Mean-field theory and entanglement in the XYZ model on a triangle

Each site has a spin ½ with Pauli matrices X, Y, Z, and a string is a product of these. Is the lowest energy of a product of single-site states also a lower bound on the lowest eigenvalue E₀?
  (a) H = −X₁X₂ − X₁X₃ − X₂X₃ − Y₁Y₂ − Y₁Y₃ − Y₂Y₃ + Z₁Z₂ + Z₁Z₃ + Z₂Z₃
  (b) H = −3X₁X₂ − 3X₁X₃ − 3X₂X₃ − Y₁Y₂ − Y₁Y₃ − Y₂Y₃ + 2Z₁Z₂ + 2Z₁Z₃ + 2Z₂Z₃
  (c) H = −4X₁X₂ − 4X₁X₃ − 4X₂X₃ − 4Y₁Y₂ − 4Y₁Y₃ − 4Y₂Y₃ + 3Z₁Z₂ + 3Z₁Z₃ + 3Z₂Z₃

Bounds are rounded outwards (lower ones down, upper ones up). Percentages come from the rounded numbers as printed.

(a) Such a product, with Bloch vectors (xᵢ, yᵢ, zᵢ), has the energy E = −x₁x₂ − x₁x₃ − x₂x₃ − y₁y₂ − y₁y₃ − y₂y₃ + z₁z₂ + z₁z₃ + z₂z₃. Each vector has length at most 1, so with one Lagrange multiplier for each site,
  L = 2(x₁² + y₁² + z₁²) + 2(x₂² + y₂² + z₂²) + 2(x₃² + y₃² + z₃²) ≤ 6,
and completing the squares gives
  2E + L = (1/2)(2x₁ − x₂ − x₃)² + (3/2)(x₂ − x₃)² + (1/2)(2y₁ − y₂ − y₃)² + (3/2)(y₂ − y₃)² + (1/2)(2z₁ + z₂ + z₃)² + (1/6)(3z₂ + z₃)² + (4/3)z₃².
So every product of single-site states, and every mixture of them, has E ≥ −3.

Now allow entanglement, and take the state (unnormalized, with Z = 1 on ↑):
  |↑↓↓⟩ + |↓↑↓⟩ + |↓↓↑⟩ on sites 1, 2 and 3, with ⟨X₁X₂⟩ = ⟨X₁X₃⟩ = ⟨Y₁Y₂⟩ = ⟨Y₁Y₃⟩ = ⟨X₂X₃⟩ = ⟨Y₂Y₃⟩ = 2/3, ⟨Z₁Z₂⟩ = ⟨Z₁Z₃⟩ = ⟨Z₂Z₃⟩ = −1/3
This gives ⟨H⟩ = −2/3 − 2/3 − 2/3 − 2/3 − 2/3 − 2/3 − 1/3 − 1/3 − 1/3 = −5. That is 67% deeper than the bound on products. So mean-field theory gives no lower bound, and every ground state is entangled.

On any set of mutually anticommuting strings P, Σ⟨P⟩² ≤ 1, because the operator Σ⟨P⟩P has the mean Σ⟨P⟩² and squares to that same number. These inequalities can be added with weights. The weighted sets
  1 × {X₂X₃, Y₁Y₂, Z₁Z₃}
  1 × {X₁X₂, Y₁Y₃, Z₂Z₃}
  1 × {X₁X₃, Y₂Y₃, Z₁Z₂}
add up to ⟨X₁X₂⟩² + ⟨X₁X₃⟩² + ⟨X₂X₃⟩² + ⟨Y₁Y₂⟩² + ⟨Y₁Y₃⟩² + ⟨Y₂Y₃⟩² + ⟨Z₁Z₂⟩² + ⟨Z₁Z₃⟩² + ⟨Z₂Z₃⟩² ≤ 3. By Cauchy–Schwarz, with each squared coupling divided by its coefficient in that sum,
  ⟨H⟩² ≤ 3·(1 + 1 + 1 + 1 + 1 + 1 + 1 + 1 + 1) = 27,
so all states have ⟨H⟩ ≥ −3√3 ≥ −5.1962.

Hence −5.1962 ≤ E₀ ≤ −5, a gap of 3.9% of the trial energy's depth below the spectrum's mean (at 0). Numerically (uncertified) E₀ ≈ −5.0000, so the lower bound has all of the slack.

(b) Here E = −3x₁x₂ − 3x₁x₃ − 3x₂x₃ − y₁y₂ − y₁y₃ − y₂y₃ + 2z₁z₂ + 2z₁z₃ + 2z₂z₃. With
  L = 6(x₁² + y₁² + z₁²) + 6(x₂² + y₂² + z₂²) + 6(x₃² + y₃² + z₃²) ≤ 18,
we have
  2E + L = (3/2)(2x₁ − x₂ − x₃)² + (9/2)(x₂ − x₃)² + (2/3)(3z₁ + z₂ + z₃)² + (1/3)(4z₂ + z₃)² + 5z₃² + (1/6)(6y₁ − y₂ − y₃)² + (7/30)(5y₂ − y₃)² + (28/5)y₃².
So every product of single-site states has E ≥ −9.

Now allow entanglement, and take the state:
  |↑↑↑⟩ − 5|↑↑↓⟩ − 5|↑↓↑⟩ + 3|↑↓↓⟩ − 5|↓↑↑⟩ + 3|↓↑↓⟩ + 3|↓↓↑⟩ − 2|↓↓↓⟩ on sites 1, 2 and 3, with ⟨X₁X₂⟩ = ⟨X₁X₃⟩ = ⟨X₂X₃⟩ = 94/107, ⟨Y₁Y₂⟩ = ⟨Y₁Y₃⟩ = ⟨Y₂Y₃⟩ = 42/107, ⟨Z₁Z₂⟩ = ⟨Z₁Z₃⟩ = ⟨Z₂Z₃⟩ = −29/107
This gives ⟨H⟩ = −3·(94/107) − 3·(94/107) − 3·(94/107) − 42/107 − 42/107 − 42/107 + 2·(−29/107) + 2·(−29/107) + 2·(−29/107) = −1146/107 ≤ −10.7102. That is 19% deeper than the bound on products, so the ground state is entangled.

The weighted sets
  1 × {X₂X₃, Y₁Y₂, Z₁Z₃}
  1 × {X₁X₂, Y₁Y₃, Z₂Z₃}
  1 × {X₁X₃, Y₂Y₃, Z₁Z₂}
add up to ⟨X₁X₂⟩² + ⟨X₁X₃⟩² + ⟨X₂X₃⟩² + ⟨Y₁Y₂⟩² + ⟨Y₁Y₃⟩² + ⟨Y₂Y₃⟩² + ⟨Z₁Z₂⟩² + ⟨Z₁Z₃⟩² + ⟨Z₂Z₃⟩² ≤ 3. By Cauchy–Schwarz,
  ⟨H⟩² ≤ 3·(9 + 9 + 9 + 1 + 1 + 1 + 4 + 4 + 4) = 126,
so all states have ⟨H⟩ ≥ −3√14 ≥ −11.2250.

Hence −11.2250 ≤ E₀ ≤ −10.7102, a gap of 4.8% of the trial energy's depth below the spectrum's mean (at 0). Numerically E₀ ≈ −10.7178, so the lower bound has 99% of the slack.

(c) Here E = −4x₁x₂ − 4x₁x₃ − 4x₂x₃ − 4y₁y₂ − 4y₁y₃ − 4y₂y₃ + 3z₁z₂ + 3z₁z₃ + 3z₂z₃. With
  L = 8(x₁² + y₁² + z₁²) + 8(x₂² + y₂² + z₂²) + 8(x₃² + y₃² + z₃²) ≤ 24,
we have
  2E + L = 2(2x₁ − x₂ − x₃)² + 6(x₂ − x₃)² + 2(2y₁ − y₂ − y₃)² + 6(y₂ − y₃)² + (1/8)(8z₁ + 3z₂ + 3z₃)² + (5/88)(11z₂ + 3z₃)² + (70/11)z₃².
So every product of single-site states has E ≥ −12.

Now allow entanglement, and take the state:
  |↑↓↓⟩ + |↓↑↓⟩ + |↓↓↑⟩ on sites 1, 2 and 3, with ⟨X₁X₂⟩ = ⟨X₁X₃⟩ = ⟨Y₁Y₂⟩ = ⟨Y₁Y₃⟩ = ⟨X₂X₃⟩ = ⟨Y₂Y₃⟩ = 2/3, ⟨Z₁Z₂⟩ = ⟨Z₁Z₃⟩ = ⟨Z₂Z₃⟩ = −1/3
This gives ⟨H⟩ = −4·(2/3) − 4·(2/3) − 4·(2/3) − 4·(2/3) − 4·(2/3) − 4·(2/3) + 3·(−1/3) + 3·(−1/3) + 3·(−1/3) = −19. That is 58% deeper than the bound on products, so the ground state is entangled.

The weighted sets
  1 × {X₂X₃, Y₁Y₂, Z₁Z₃}
  1 × {X₁X₂, Y₁Y₃, Z₂Z₃}
  1 × {X₁X₃, Y₂Y₃, Z₁Z₂}
add up to ⟨X₁X₂⟩² + ⟨X₁X₃⟩² + ⟨X₂X₃⟩² + ⟨Y₁Y₂⟩² + ⟨Y₁Y₃⟩² + ⟨Y₂Y₃⟩² + ⟨Z₁Z₂⟩² + ⟨Z₁Z₃⟩² + ⟨Z₂Z₃⟩² ≤ 3. By Cauchy–Schwarz,
  ⟨H⟩² ≤ 3·(16 + 16 + 16 + 16 + 16 + 16 + 9 + 9 + 9) = 369,
so all states have ⟨H⟩ ≥ −3√41 ≥ −19.2094.

Hence −19.2094 ≤ E₀ ≤ −19, a gap of 1.1% of the trial energy's depth below the spectrum's mean (at 0). Numerically E₀ ≈ −19.0000, so the lower bound has all of the slack.